Boundary terms in a cluster bound for the Hubbard model with correlated hopping on the Lieb ladder at n = 1

Spin-½ electrons move on an infinite one-dimensional lattice with sites A, B, C, D and E in each cell. Each cell's bonds, with the far end's cell offset in brackets, are of two types:
  α: A–C, B–D, C–A(1), D–B(1)
  β: A–E, B–E
Coordination numbers are 3 for A and B, and 2 for C, D and E.

  H = Σ_bonds [−t T_ij + κ(X_ij + X_ji)] + Σ_sites U d_i,

with T_ij = Σ_σ (c†_iσ c_jσ + h.c.), n_i = n_i↑ + n_i↓, d_i = n_i↑ n_i↓ and X_ij = Σ_σ (c†_iσ c_jσ + h.c.) n_i,−σ. Here t = 1, κ = 0.2 and U = 1. There is n = 1 electron per site, and e is the ground-state energy per site.

Take the cluster C0 D0 A1 B1 C1 E1, with sites numbered 1 to 6 in that order. Sites are named by position, so B1 is site B of cell 1. Which equalities between the means of equivalent operators raise its lower bound on e most, once the weights of H's own terms are optimized?

Bounds are rounded outwards (lower ones down, upper ones up). Gaps and percentages come from the printed numbers.

Averaging a ground state over the lattice's symmetries keeps its energy and gives equivalent terms equal means. The equivalent sites are A ~ B and C ~ D. So if a cluster operator h has the same total coefficient, for each type of term, as one cell of H − μ Σ n_i, then 5e − 5μ = ⟨h⟩, which is at least the lowest level λ of h over all sectors of particle number and Sᶻ. Each bound has its own best μ, and a cluster's means refer to a mixture of the lowest states of h with the right density. The cluster has the bonds α 13 24 35, β 36 46. Equal weights give
  h = −(4/3)(T_13 + T_24 + T_35) − (T_36 + T_46) + (d_3 + d_4 + d_6) + (2/3)(d_1 + d_2 + d_5) + (4/15)(X_13 + X_24 + X_31 + X_35 + X_42 + X_53) + 0.2(X_36 + X_46 + X_63 + X_64) − μ[(n_3 + n_4 + n_6) + (2/3)(n_1 + n_2 + n_5)],
and e ≥ −1.0102 at μ ≈ 0.92. The largest sector has 400 states. Some of the means that should agree are (uncertified)
  d_1 0.148, d_2 0.185, d_5 0.148;
  T_13 1.277, T_24 1.685, T_35 1.277;
  X_31 0.620, X_35 0.620, X_42 0.851;
  X_13 0.642, X_24 0.820, X_53 0.642;
  T_36 0.788, T_46 0.988;
  X_36 0.374, X_46 0.483;
  X_63 0.410, X_64 0.521;
  n_3 0.971, n_4 1.001;
  n_1 1.008, n_2 0.984, n_5 1.008.
The optimized weights, at μ = 0.87, round to
  h = −3.96(T_13 + T_35)/2 − 0.04 T_24 − 1.81 T_36 − 0.19 T_46 + 0.8(X_31 + X_35)/2 + 0.77(X_13 + X_53)/2 + 0.03 X_24 + 0.4 X_36 + 0.27 X_63 + 0.13 X_64 + 2.17 d_3 − 0.17 d_4 + 1.92(d_1 + d_5)/2 + 0.08 d_2 + d_6 − 1.81 n_3 + 0.07 n_4 − 1.66(n_1 + n_5)/2 − 0.08 n_2 − 0.87 n_6.
With 0, 1, 2, … electrons the lowest levels are about 0.00, −4.70, −7.90, −8.49, −8.86, −8.958, −8.962, −8.960, −8.954, −8.78, −8.58, −5.99, −3.70. The proved minimum gives e ≥ [−8.9616 + 0.87 × 5]/5 ≥ −0.9224. A separate certificate, not shown, has less rounded coefficients, and its own minimum over all particle numbers gives −0.9223.

Upper bounds come from trial states. Uncorrelated sites, filled at random so as to minimize just the on-site terms, have energy 0. A Hartree–Fock state (local spins up to 0.25, a net spin of 0.10 per site) gives e ≤ −0.8105. Matrix-product states of bond dimension 16, 40 and 100 give e ≤ −0.7941, −0.8157 and −0.8239, the last with Sᶻ = 1/2 per cell. A gap is the distance from a lower bound to −0.8239, relative to the energy 0.8239 gained over the uncorrelated sites.

If operators F and G are equivalent in the lattice, a multiple of F − G may be added to h, and the best one forces ⟨F⟩ = ⟨G⟩. We write S_i for the spin at i and Y_ij = Σ_σ (c†_iσ c_jσ + h.c.)(n_i,−σ − n_j,−σ)². For the five types of operator whose means disagree most, among simple ones on up to three orbitals, imposing just the most violated relation gives
  n_6 T_23 − n_6 T_45, with mean 0.430: e ≥ −0.9191;
  n_5 T_23 − n_2 T_45, with mean 0.424: e ≥ −0.9193;
  T_23 − T_45, with mean 0.423: e ≥ −0.9188;
  n_1 T_23 − n_2 T_14, with mean 0.423: e ≥ −0.9193;
  n_4 T_23 − n_3 T_45, with mean 0.415: e ≥ −0.9190.
Each step below makes such trials and keeps the best, reoptimizing all coefficients. An arrow is a translation, and ~ another symmetry.
step | F | G | their sites | ⟨F⟩, ⟨G⟩ before | both after | lower bound | its rise as a share of the starting gap
1 | T_23 | T_45 | D0 A1 ~ B1 C1 | −0.031, −0.454 | −0.114 | −0.9188 | 3.6%
2 | T_23 | T_14 | D0 A1 ~ C0 B1 | −0.114, −0.576 | −0.237 | −0.9144 | 4.5%
3 | S_3·S_6 | S_4·S_6 | A1 E1 ~ B1 E1 | −0.121, −0.245 | −0.129 | −0.9107 | 3.8%
4 | Y_46 | Y_36 | B1 E1 ~ A1 E1 | 0.723, 0.649 | 0.651 | −0.9102 | 0.5%
5 | n_6 S_2·S_3 | n_6 S_1·S_4 | E1 D0 A1 ~ E1 C0 B1 | −0.016, −0.077 | −0.020 | −0.9097 | 0.5%
6 | Y_35 | Y_24 | A1 C1 ~ D0 B1 | 0.872, 0.816 | 0.872 | −0.9097 | 0%
7 | n_6 S_1·S_4 | n_6 S_4·S_5 | E1 C0 B1 ~ E1 B1 C1 | −0.020, −0.039 | −0.021 | −0.9097 | 0%

At step 3 the largest mismatch, 0.213 between Y_24 and Y_13, would have gained 0.0007, against 0.0037 for the one kept.

Optimizing the weights of H's terms imposes 15 relations and gives −0.9223. Whole families, with P_ij = c†_i↑ c†_i↓ c_j↓ c_j↑ + h.c., S_ij = ½ c†_i σ c_j + h.c. (σ being the Pauli matrices) and R_kij = c†_k↑ c†_k↓ (c_i↓ c_j↑ + c_j↓ c_i↑) + h.c., add to that:
family | more relations | lower bound | share of that gap closed
+ S_k·S_ij | 30 | −0.9118 | 11%
+ Y_ij | 7 | −0.9141 | 8.3%
+ n_k T_ij | 30 | −0.9141 | 8.3%
+ T_ij | 4 | −0.9144 | 8.0%
+ X_ij | 12 | −0.9144 | 8.0%
+ d_k T_ij | 30 | −0.9150 | 7.4%
+ d_k S_i·S_j | 30 | −0.9154 | 7.0%
+ R_kij | 30 | −0.9158 | 6.6%
+ n_k S_i·S_j | 30 | −0.9160 | 6.4%
+ S_i·S_j | 7 | −0.9161 | 6.3%
+ P_ij | 7 | −0.9195 | 2.8%
+ n_i n_j | 7 | −0.9202 | 2.1%
+ n_i d_j | 18 | −0.9205 | 1.8%
+ n_k n_i n_j | 8 | −0.9205 | 1.8%
+ d_i d_j | 7 | −0.9216 | 0.7%
+ the families on up to two orbitals together | 69 | −0.9095 | 13%
The first eight families' largest mismatches at the optimized weights are S_4·S_16 0.191 against S_3·S_26 0.014; Y_23 −0.017 against Y_45 −0.302; n_6 T_23 −0.037 against n_6 T_45 −0.467; T_23 −0.031 against T_45 −0.454; X_23 −0.013 against X_54 −0.249; d_4 T_23 −0.006 against d_3 T_45 −0.096; d_4 S_2·S_3 −0.0004 against d_3 S_1·S_4 −0.027; R_325 −0.007 against R_425 −0.151.
The last row took 15 s from a warm start, and the seven chosen relations reach 98% of its gain over their starting point.

The gap 0.0856 of the best bound splits among the terms of H by the difference of their uncertified means:
term | coefficient per site | mean in the bound | in the best trial state | part of the gap
d_i on A and B | 0.4 | 0.212 | 0.199 | −0.005
d_i on C and D | 0.4 | 0.134 | 0.192 | 0.023
d_i on E | 0.2 | 0.172 | 0.176 | 0.001
T_ij on α bonds | −0.8 | 1.202 | 1.066 | 0.109
X_ij on α bonds with i on A and B | 0.16 | 0.592 | 0.513 | −0.013
X_ij on α bonds with i on C and D | 0.16 | 0.598 | 0.545 | −0.008
T_ij on β bonds | −0.4 | 0.973 | 1.034 | −0.024
X_ij on β bonds with i on A and B | 0.08 | 0.470 | 0.497 | 0.002
X_ij on β bonds with i on E | 0.08 | 0.510 | 0.524 | 0.001

Result: −0.9095 ≤ e ≤ −0.8239, a gap of 10%. The lower bound comes from adding the families on up to two orbitals together, by a separate certificate that is not shown. The best mean-field energy found, −0.8105, is too high by 0.0134 to 0.0990.